A particle in a floor plan of eight rectangles

· · A · · ·
B C D E F G
· · H · · ·

The columns are 2, 2, 2, 1, 4 and 2 wide, and the rows, from the top, 2, 1 and 4 high. Bound the lowest eigenvalue λ of the continuum −∇² in the lettered region, with ψ = 0 on its walls. How much does λ rise when one rectangle is removed?

Bounds, including those on each rise, are rounded outwards (lower ones down, upper ones up). Gaps and rises come from the printed bounds.

Enlarging the region lowers λ, so the enclosing 13×7 box gives λ ≥ π²(1/169 + 1/49) ≥ 0.2598. Rounding it into a disc of the same area 25 also lowers it (Faber–Krahn), so λ ≥ 2.4048²π/25 ≥ 0.7267. Along a wall-to-wall chord of length ℓ, the kinetic energy is at least π²/ℓ² per unit probability. Summed over the axis-parallel chords through a point, 1/ℓ² is 1/169 + 1/49 = 218/8281 in D; 1/49 + 1/4 = 53/196 in A and H; 1/169 + 1 = 170/169 in B, C, E, F and G. So λ ≥ 218π²/8281 ≥ 0.2598.

The inscribed 2×7 rectangle ADH gives λ ≤ 53π²/196 ≤ 2.669. A better trial state mixes the normalized ground states of two rectangles, each extended by zero: u₁ on ADH (2×7, level 2.669) and u₂ on BCDEFG (13×1, level 9.929). Where they overlap, (∫uᵢuⱼ, ∫∇uᵢ·∇uⱼ) is (0.200, 0.0521) for u₁u₂. These are rounded to the safe side, and ψ = 50u₁ + 3u₂ has ∫ψ² ≥ 2569 and ∫|∇ψ|² ≤ 6777.491, so λ ≤ 2.639.

Hersch's method gives each shared edge its own number p, and adds p∫ψ² over that edge to the energy on one side and −p∫ψ² on the other, which changes nothing in total. Each rectangle then separates into intervals with these Robin coefficients at their ends (∞ at walls), and λ is at least the lowest rectangle's level. The table gives each interval's two coefficients and its ground state, with rounded constants and coordinates measured within the rectangle, and adds up the exact levels, each rounded down.

rectangle | x ends: ground state | y ends: ground state | level ≥
A | (∞, ∞): sin(πx/2) | (−0.6, ∞): sinh(0.395(2−y)) | 2.467 − 0.157 = 2.310
B | (∞, −2.7): sinh(2.70x) | (∞, ∞): sin(πy) | −7.290 + 9.869 = 2.579
C | (2.7, −2.7): exp(2.7x) | (∞, ∞): sin(πy) | −7.290 + 9.869 = 2.579
D | (2.7, 2.7): sin(1.16x + 0.41) | (0.4, 0.6): cos(0.956y − 0.40) | 1.354 + 0.914 = 2.268
E | (−2.7, 2.7): exp(−2.7x) | (∞, ∞): sin(πy) | −7.290 + 9.869 = 2.579
F | (−2.7, 2.7): exp(−2.7x) | (∞, ∞): sin(πy) | −7.290 + 9.869 = 2.579
G | (−2.7, ∞): sinh(2.70(2−x)) | (∞, ∞): sin(πy) | −7.290 + 9.869 = 2.579
H | (∞, ∞): sin(πx/2) | (∞, −0.4): sinh(0.356y) | 2.467 − 0.127 = 2.340

Hence λ ≥ 2.268, set by D. Subdividing tightens this. Each row below uses the optimal p on its grid for the lower bound, and Rayleigh–Ritz with piecewise biquadratic functions for the upper one. Graded parts grow as 1:3:5:… from both ends.

parts per side | numbers p | functions | lower | upper | gap/upper | time
1 | 7 | 15 | 2.310 | 2.496 | 7.5% | 6 ms
2 equal | 46 | 93 | 2.310 | 2.470 | 6.5% | 10 ms
4 equal | 220 | 441 | 2.362 | 2.444 | 3.4% | 20 ms
8 equal | 952 | 1905 | 2.397 | 2.436 | 1.6% | 80 ms
8 graded | 952 | 1905 | 2.416 | 2.433 | 0.70% | 80 ms
16 graded | 3952 | 7905 | 2.4266 | 2.4312 | 0.19% | 0.4 s

The certificate's 2.268 closes 90% of the gap between Faber–Krahn's 0.7267 and the upper bound 2.4312.

Removing a rectangle can only raise λ. The same method encloses the new level, here for four of the rectangles, favouring the well-occupied ones, beside the (uncertified) probability that each held before. Rises are measured from [2.4266, 2.4312].

removed | probability | lower | upper | rise
A | 19% | 2.819 | 2.822 | 15% to 17%
C, which cuts off B | 0.5% | 2.550 | 2.554 | 4.8% to 5.3%
D, which cuts off A, H and BC | 38% | 3.084 | 3.085 | 26% to 28%
H | 43% | 3.397 | 3.403 | 39% to 41%